Weighted clusters for the spin-1 bilinear-biquadratic model on the anisotropic kagome lattice, J = (−1, −0.5), b = 1.5

Spins 1 sit on the infinite anisotropic kagome lattice. Its 2D cell has three sites (A, B1, B2), and B1(0,1) is B1 shifted by (0,1) cells. Each cell's six bonds form two symmetry classes:
class 1, J₁ = −1: A–B1, A–B1(0,1), A–B2, A–B2(−1,1) (making a connected net)
class 2, J₂ = −0.5: B1–B2, B1–B2(−1,0) (making chains)
H = Σ J [Sᵢ·Sⱼ + b (Sᵢ·Sⱼ)²] counts each bond once, with b = 1.5 and ħ = 1. Bound the ground-state energy per site, e.

Bounds are rounded outwards (lower ones down, upper ones up), and a tiny safety margin can shift even round values. Gaps and percentages come from the printed numbers.

Let c₁, c₂ be the means of ⟨S·S⟩ over each class and q₁, q₂ those of ⟨(S·S)²⟩ over each class. Then e = −(4/3)c₁ − (1/3)c₂ − 2q₁ − 0.5 q₂. One bond has S·S = −2, −1, 1 at total spin 0, 1, 2, with levels −4, −0.5, −2.5 in class 1; −2, −0.25, −1.25 in class 2. Term by term, e ≥ −(4/3) × 4 − (2/3) × 2 > −6.6667.

Any state bounds e from above. These repeat a unit along the given cell vectors, perhaps with commuting or disjoint gates on top, so that interval arithmetic can evaluate them on the infinite lattice.
optimized unit | repeated by | e ≤
three unentangled spins | (1,0) (0,1) | −5 + 10⁻⁶
one 10-site and one 8-site cluster | (2,−2) (1,2) | −5.0932
one 10-site and one 8-site cluster joined by five 3-site gates | (2,−2) (1,2) | −5.1334

For Anderson's cluster bound, spread one cell's total couplings, −4 for c₁, −1 for c₂, −6 for q₁ and −1.5 for q₂, over the matching terms in a cluster, to make an operator W. Averaged over its symmetry copies, ⟨W⟩ = 3e in the ground state, so e ≥ λ/3 for its lowest eigenvalue λ. The weights can be tuned, and other terms added with weights that cancel over equivalent places, since neither changes that average. These are six of 46 clusters tried with tuned weights, each the best trade-off of bound and simplicity in its size range, except V, picked as a weaker contrast:
I, A with three of its four neighbours: A, B1, B2, B1(0,1)
II, A with its four neighbours: A, B1, B2, B1(0,1), B2(−1,1)
III, a class-1 bond with four of its five neighbours and one further site: A, B1, B2, B2(−1,1), B1(0,1), B2(−1,0), B1(−1,1)
IV, a class-1 bond with its five neighbours and one further site: A, B1, B2, B2(−1,1), B1(0,1), B2(−1,0), A(0,−1), B1(1,0)
V, a hexagon with two of its six neighbours: A, B2, B1(1,0), A(1,0), B2(0,1), B1(0,1), A(0,1), A(1,−1)
VI, a triangle with its six neighbours: A, B1, B2, A(0,−1), A(1,−1), B1(1,0), B2(−1,0), B1(0,1), B2(−1,1)

The table has certified lower bounds on e, with the number of free weights in brackets. The gap is from a row's best bound to the best trial state's energy, relative to 1.8001, that state's depth below the infinite-temperature energy −10/3.
cluster | sites | bonds by class | equal weights | tuned weights | added pair terms | added four-site terms | gap | seconds
I | 4 | 3+1 | −5.5852 | −5.5556 (4) | none free | none free | 23% | <0.1
II | 5 | 4+2 | −5.3748 | none free | none free | none free | 13% | <0.1
III | 7 | 4+4 | −5.3225 | −5.2965 (4) | −5.2963 (8) | −5.2963 (11) | 9.0% | 0.3
IV | 8 | 6+4 | −5.3727 | −5.2828 (16) | −5.2686 (30) | −5.2649 (87) | 7.3% | 28
V | 8 | 8+2 | −5.3853 | −5.3610 (2) | none free | none free | 13% | 0.4
VI | 9 | 8+4 | −5.3606 | −5.2503 (10) | −5.2499 (12) | not run | 6.5% | 2
On VI, tuned weights close 49% of the gap from −5.3606 and added pair terms 0.18%. The 7 sites of III beat the 8 of V by 0.0647.

Number the sites of VI from 1 to 9. Each row's terms share its weight evenly.
for | terms | equal weight | mean in a ground state of that W | tuned weight
c₁ | 1–2, 1–3 | −1 | −0.327 | −1.366
c₁ | 1–8, 1–9 | −1 | −0.473 | −1.956
c₁ | 2–4, 3–5 | −1 | −0.461 | −1.493
c₁ | 4–7, 5–6 | −1 | −1.093 | 0.815
c₂ | 2–3 | −0.25 | −0.244 | 0.105
c₂ | 2–7, 3–6 | −0.5 | −0.278 | −1.702
c₂ | 8–9 | −0.25 | −0.678 | 0.597
q₁ | 1–2, 1–3 | −1.5 | 2.256 | −2.455
q₁ | 1–8, 1–9 | −1.5 | 2.462 | −2.575
q₁ | 2–4, 3–5 | −1.5 | 2.401 | −1.782
q₁ | 4–7, 5–6 | −1.5 | 3.090 | 0.812
q₂ | 2–3 | −0.375 | 2.158 | −0.208
q₂ | 2–7, 3–6 | −0.75 | 2.237 | −1.932
q₂ | 8–9 | −0.375 | 2.678 | 0.64
Equal weights let q₁ be 2.256 on 1–2 but 3.090 on the equivalent 4–7. Tuning gives these two terms the weights −1.2 and 0.41, and both means become 2.368 in a mixture of the tuned W's lowest states. For total Sᶻ = 0, 1, 2, 3, 4, W's lowest levels are −15.7508, −15.7508, −15.7054, −15.6381, −15.3232, and no other sector goes below the least of them. With these rounded weights, interval Cholesky factorization proves W ≥ −15.7509, so e ≥ −5.2503.

The best lower bound is the table's entry for VI with added pair terms, whose certificate isn't printed. So −5.2499 ≤ e ≤ −5.1334, which is 0.1334 to 0.2499 below the unentangled state's −5. Diagonalizing 12 sites with periods (2,−2) (1,1) gives an uncertified −5.2274.
uncertified mean | optimum of cluster VI | best trial state | difference × coefficient in e
c₁ | −0.3902 | −0.3092 | −0.1080
c₂ | −0.2837 | −0.1789 | −0.0349
q₁ | 2.3671 | 2.2677 | 0.1988
q₂ | 2.2611 | 2.1399 | 0.0606
The last column adds up to 0.1165, which is cluster VI's gap.

Retuning cluster IV, without added terms, at other values of b gives these bounds, beside its uncertified means:
b | e ≥ | c₁ | c₂ | q₁ | q₂
0 | −1.6667 | 1.00 | 1.00 | 1.00 | 1.00
0.5 | −2.5001 | 1.00 | 1.00 | 1.00 | 1.00
1 | −3.3334 | 0.17 | 0.17 | 1.83 | 1.83
2 | −7.2728 | −0.45 | −0.36 | 2.42 | 2.33
2.5 | −9.2766 | −0.48 | −0.37 | 2.43 | 2.33
3.5 | −13.3000 | −0.51 | −0.38 | 2.44 | 2.33
Used as a trial state at another b, the original ground state has energy e + (−(4/3)q₁ − (1/3)q₂)(b − 1.5), which can't be below that row's bound. Since e ≤ −5.1334, b = 3.5 gives (4/3)q₁ + (1/3)q₂ ≤ (−13.3000 + 5.1334)/(−2) ≤ 4.084 and b = 1 gives (4/3)q₁ + (1/3)q₂ ≥ (−3.3334 + 5.1334)/0.5 ≥ 3.600.